Ground state of 19 particles with the Yukawa repulsion exp(−2r)/r in a 3D harmonic trap

19 identical classical particles move in 3 dimensions, each with the energy U = ρ²/2 at distance ρ from the centre. Each of the 171 pairs adds v = exp(−2r)/r, with r the straight-line distance. Enclose the lowest energy E₀ over all configurations.

Bounds are rounded outwards (lower ones down, upper ones up). Gaps come from the printed bounds.

The tangent in r² at r = 1.54 gives v ≥ 0.090724 − 0.025671r² (rounded outwards). As Σ_pairs r² ≤ 19 Σρ², each particle is left with U − 0.487749ρ² ≥ 0, and E₀ ≥ 15.51.

The best of 600 numerical descents (point group D4d), with its particles grouped by ρ, and with distances and energies from the unrounded positions:
particles | ρ | nearest r | ΣU | Σv within
1 | 0 | 1.202 | 0 | 0
18 | 1.2 to 1.26 | 0.99 to 1.02 | 13.394 | 6.587
Pairs between rows add 1.288. The total, verified and rounded up, gives E₀ ≤ 21.269.

Let K(x, x′) = Σ_m K_m(ρ, ρ′) P_m(cos γ), with Legendre polynomials of the angle γ at the centre. If each K_m is a positive semidefinite form in a few functions of ρ, then Σ_ij K, with i = j included, is a sum of squares. Subtracting it and sharing the one-body terms among the pairs gives E₀ ≥ 171 min [v − 2K(x, x′) + W(x) + W(x′)] with W = [U − K(x, x)]/18. With functions adapted to the trial configuration above, a semidefinite program picks K at sampled positions, and the minimum is then bounded rigorously on small cells, and far out by the growth of U. Its dual, the relaxed optimum, is a pair distribution that no configuration need have. The table gives its (uncertified) particle count and mean ρ in zones cut midway between the rows above. Gaps are relative to 19a|v′(a)| = 7.90, with a = 0.990 the median nearest distance.
functions for m = 0, 1, … | relaxed optimum | lower bound | gap | seconds
3 1 1 | 1.43 at 0.12, 17.57 at 1.1 | 17.14 | 52% | 3.8
4 2 2 1 1 | 0.56 at 0.01, 18.44 at 1.17 | 20.436 | 11% | 4.2
4 3 2 2 1 1 1 | 1.41 at 0.17, 17.59 at 1.22 | 20.938 | 4.2% | 5.3
5 4 3 3 2 2 1 1 1 | 1.23 at 0.15, 17.77 at 1.22 | 21.182 | 1.1% | 6.6
6 4 4 3 3 2 2 2 1 1 1 0 1 | 1.18 at 0.13, 17.82 at 1.22 | 21.187 | 1.0% | 5.9

A harmonic costs nothing on a thin shell where its own sum vanishes. On the trial's largest row, the unrounded angles give Σ_ij P_m(cos γ) = 0, 0.002, 0, 0.22, 0.08, 0.91, 62.7, 40.24, 10.08, 10.83, 0.95, 10.78 for m = 1 to 12. Of the best kernel's gap of 0.082 (with shares from unrounded values), 18% is the trial's Σ_ij K, led by m = 4 (7%) and m = 6 (4%). Passing from sampled positions to whole cells loses 16%, and the rest is pairs above the minimum.

The number n of particles with ρ < 0.625 is 1 in the trial and 1.18 in the best kernel's relaxed optimum. Once n is fixed, pairs with two, one or no particles there can have separate minima. For n = 1 a new kernel gives 18 × 0.12183694 + 153 × 0.12416954 ≥ 21.191. One more kernel is made for n = 0 and one for n = 2 to 19 together (16 s in all), and each n takes the best bound from any kernel, the earlier ones included:
n | E, at least
0 | 21.317
1 | 21.191
2 | 21.206
3 | 21.257
4 to 19 | 21.314
Bounds above 21.269 rule out all but n = 1 to 3 for a ground state. In all, 21.191 ≤ E₀ ≤ 21.269, a gap of 0.99% against the tangent's 73%.